Weighted clusters for a Kitaev–Heisenberg-type model on the star lattice, K = (−1, −1), J = 0.3

Spins 1/2 with Pauli matrices σ = (X, Y, Z) sit on the infinite star lattice (3.12²). Its 2D cell has 18 sites (A1 to A18), and A16(1,−1) is A16 shifted by (1,−1) cells. Each cell's 27 bonds form two symmetry classes:
class 1, K₁ = −1: x-bonds A1–A10, A3–A4, A7–A12, A9–A13, A11–A17, A14–A16; y-bonds A1–A2, A3–A5, A6–A12, A8–A9, A11–A18, A14–A15; z-bonds A2–A10, A4–A5, A6–A7, A8–A13, A15–A16, A17–A18 (making triangles)
class 2, K₂ = −1: x-bonds A2–A6, A5–A8, A15–A18; y-bonds A4–A16(1,−1), A7–A13(0,1), A10–A17(1,0); z-bonds A1–A3, A9–A11, A12–A14 (making dimers)
H = Σ K σᵞᵢσᵞⱼ + J Σ σᵢ·σⱼ counts each bond once, with J = 0.3. Here γ is the bond's own axis. Bound the ground-state energy per site, e.

Bounds are rounded outwards (lower ones down, upper ones up), and a tiny safety margin can shift even round values. Unless stated otherwise, gaps and percentages come from the printed numbers.

Let k₁, k₂ be the means of ⟨σᵞσᵞ⟩ over each class and c₁, c₂ those of ⟨σ·σ⟩ over each class. Then e = −k₁ − 0.5 k₂ + 0.3 c₁ + 0.15 c₂. A symmetry that permutes the bonds' axes permutes X, Y and Z with them, by a rotation that includes time reversal if the permutation is odd. One bond is diagonal in Bell states, with levels 0.1, 1.3, −0.7, −0.7. Term by term, e ≥ −(3/2) × 0.7 = −1.0500.

Any state bounds e from above. These repeat a unit along the given cell vectors, perhaps with commuting or disjoint gates on top, so that interval arithmetic can evaluate them on the infinite lattice.
optimized unit | repeated by | e ≤
18 unentangled spins | (1,0) (0,1) | −0.6125
18 spins with 27 commuting gates exp(−iθSᶻSᶻ), one a bond, in local axes | (1,0) (0,1) | −0.6476
one 12-site and one 6-site cluster | (1,0) (0,1) | −0.6485
one 12-site and one 6-site cluster joined by three 4-site and two 3-site gates | (1,0) (0,1) | −0.6522

For Anderson's cluster bound, spread one cell's total couplings, −18 for k₁, −9 for k₂, 5.4 for c₁ and 2.7 for c₂, over the matching terms in a cluster, to make an operator W. Averaged over its symmetry copies, ⟨W⟩ = 18e in the ground state, so e ≥ λ/18 for its lowest eigenvalue λ. The weights can be tuned, and other terms added with weights that cancel over equivalent places, since neither changes that average. These are six of 38 clusters tried with tuned weights, each the best trade-off of bound and simplicity in its size range, except III, picked as a weaker contrast:
I, A1 with two of its three neighbours and two further sites: A1, A2, A10, A6, A17(1,0)
II, a class-1 triangle with its three neighbours: A1, A2, A10, A3, A6, A17(1,0)
III, a class-2 bond with its four neighbours: A2, A6, A1, A7, A10, A12
IV, A1 with its three neighbours and four further sites: A1, A3, A2, A10, A4, A5, A6, A17(1,0)
V, a class-2 bond with its four neighbours and four further sites: A2, A6, A1, A7, A10, A12, A3, A14, A13(0,1), A17(1,0)
VI, a class-1 triangle with its three neighbours and six further sites: A1, A2, A10, A3, A6, A17(1,0), A4, A5, A7, A12, A11(1,0), A18(1,0)

The table has certified lower bounds on e, with the number of free weights in brackets. The gap is from a row's best bound to the best trial state's energy, relative to that energy's magnitude, 0.6522.
cluster | sites | bonds by class | equal weights | tuned weights | added pair terms | added four-site terms | gap | seconds
I | 5 | 3+2 | −0.7412 | −0.7079 (2) | −0.7025 (8) | −0.6999 (18) | 7.3% | 0.2
II | 6 | 3+3 | −0.6994 | none free | none free | none free | 7.2% | <0.1
III | 6 | 6+1 | −0.8002 | −0.7168 (2) | −0.7093 (4) | none free | 8.8% | 0.2
IV | 8 | 6+3 | −0.7152 | −0.6974 (8) | −0.6927 (28) | not run | 6.2% | 0.6
V | 10 | 6+5 | −0.7107 | −0.6937 (4) | −0.6907 (17) | not run | 5.9% | 0.8
VI | 12 | 12+3 | −0.7357 | −0.6937 (4) | −0.6901 (11) | not run | 5.8% | 5
On VI, tuned weights close 50% of the gap from −0.7357 and added pair terms 4.3%. The 5 sites of I beat the 6 of III by 0.0094.

Number the sites of V from 1 to 10. Each row's terms share its weight evenly.
for | terms | equal weight | mean in a ground state of that W | tuned weight
k₁ | 1–3, 1–5, 2–4, 2–6 | −12 | 0.596 | −13.8
k₁ | 3–5, 4–6 | −6 | 0.105 | −4.2
k₂ | 1–2 | −1.8 | 0.092 | −4.08
k₂ | 3–7, 4–9, 5–10, 6–8 | −7.2 | 0.677 | −4.92
c₁ | 1–3, 1–5, 2–4, 2–6 | 3.6 | 0.261 | 4.33
c₁ | 3–5, 4–6 | 1.8 | −0.774 | 1.07
c₂ | 1–2 | 0.54 | −0.717 | 1.28
c₂ | 3–7, 4–9, 5–10, 6–8 | 2.16 | 0.401 | 1.42
Equal weights let k₁ be 0.105 on 3–5 but 0.596 on the equivalent 1–3. Tuning gives these two terms the weights −2.1 and −3.5, and both means become 0.430 in a mixture of the tuned W's lowest states. With these rounded weights, interval Cholesky factorization proves W ≥ −12.4870, so e ≥ −0.6938. The table's −0.6937 comes from a separate certificate, with the weights tuned to seven decimals.

That optimum still tells apart operators that the lattice makes equivalent. Added terms equalize the sets (a), (b) and (c) in turn, each the best of up to four tried, using six of the 13 further free weights.
set | added terms | mean just before its turn | weight
(a) | Y₁Y₆, Y₂Y₃, Z₁Z₄, Z₂Z₅ | −0.297 | −1.09
(a) | Y₁Y₇, Y₂Y₈, Z₁Z₁₀, Z₂Z₉ | −0.207 | 0.74
(a) | X₃X₁₀, X₄X₈, X₆X₉, X₅X₇ | −0.300 | 0.35
(b) | X₁X₄, X₁X₆, X₂X₅, X₂X₃ | −0.328 | 0.59
(b) | Y₁Y₁₀, Y₂Y₉, Z₁Z₇, Z₂Z₈ | −0.349 | 0.42
(b) | Y₃Y₁₀, Y₆Y₉, Z₄Z₈, Z₅Z₇ | −0.364 | −1.01
(c) | X₁X₈, X₁X₉, X₂X₁₀, X₂X₇ | 0.278 | −0.31
(c) | Y₁Y₉, Y₂Y₁₀, Z₁Z₈, Z₂Z₇ | 0.320 | 0.2
(c) | Y₇Y₁₀, Y₈Y₉, Z₇Z₁₀, Z₈Z₉ | 0.344 | 0.11
The eight earlier weights are now −10.75, −7.25, −7.28, −1.72, 2.33, 3.07, 3.05, −0.35. With this rounding, W ≥ −12.4388, so e ≥ −0.6911, a gain of 0.0027. With unrounded weights, the three steps bring 55.3%, 27.5% and 17.2% of the gain. The table's −0.6907 comes from a separate certificate, with all 17 free weights tuned to seven decimals.

The best lower bound is the table's entry for VI with added pair terms, whose certificate isn't printed. So −0.6901 ≤ e ≤ −0.6522, which is 0.0397 to 0.0776 below the unentangled state's −0.6125.
uncertified mean | optimum of cluster VI | best trial state | difference × coefficient in e
k₁ | 0.4243 | 0.3941 | 0.0302
k₂ | 0.4777 | 0.5042 | −0.0133
c₁ | −0.0926 | −0.1261 | −0.0101
c₂ | 0.0059 | 0.2123 | 0.0310
The last column adds up to 0.0378, which differs from cluster VI's gap of 0.0379 owing to rounding.

Retuning cluster V, without added terms, at other values of J gives these bounds, beside its uncertified means:
J | e ≥ | k₁ | k₂ | c₁ | c₂
−0.3 | −1.1223 | 0.47 | 0.56 | 0.84 | 0.85
−0.1 | −0.8911 | 0.48 | 0.61 | 0.65 | 0.72
0.1 | −0.7337 | 0.48 | 0.60 | 0.28 | 0.47
0.5 | −0.7501 | 0.33 | 0.33 | −0.33 | −0.33
0.7 | −0.9070 | 0.24 | −0.53 | −0.44 | −1.79
1.1 | −1.5704 | −0.04 | −0.76 | −0.69 | −2.23
Used as a trial state at another J, the original ground state has energy e + (c₁ + 0.5 c₂)(J − 0.3), which can't be below that row's bound. Since e ≤ −0.6522, J = 0.5 gives c₁ + 0.5 c₂ ≥ (−0.7501 + 0.6522)/0.2 ≥ −0.490 and J = 0.1 gives c₁ + 0.5 c₂ ≤ (−0.7337 + 0.6522)/(−0.2) ≤ 0.408.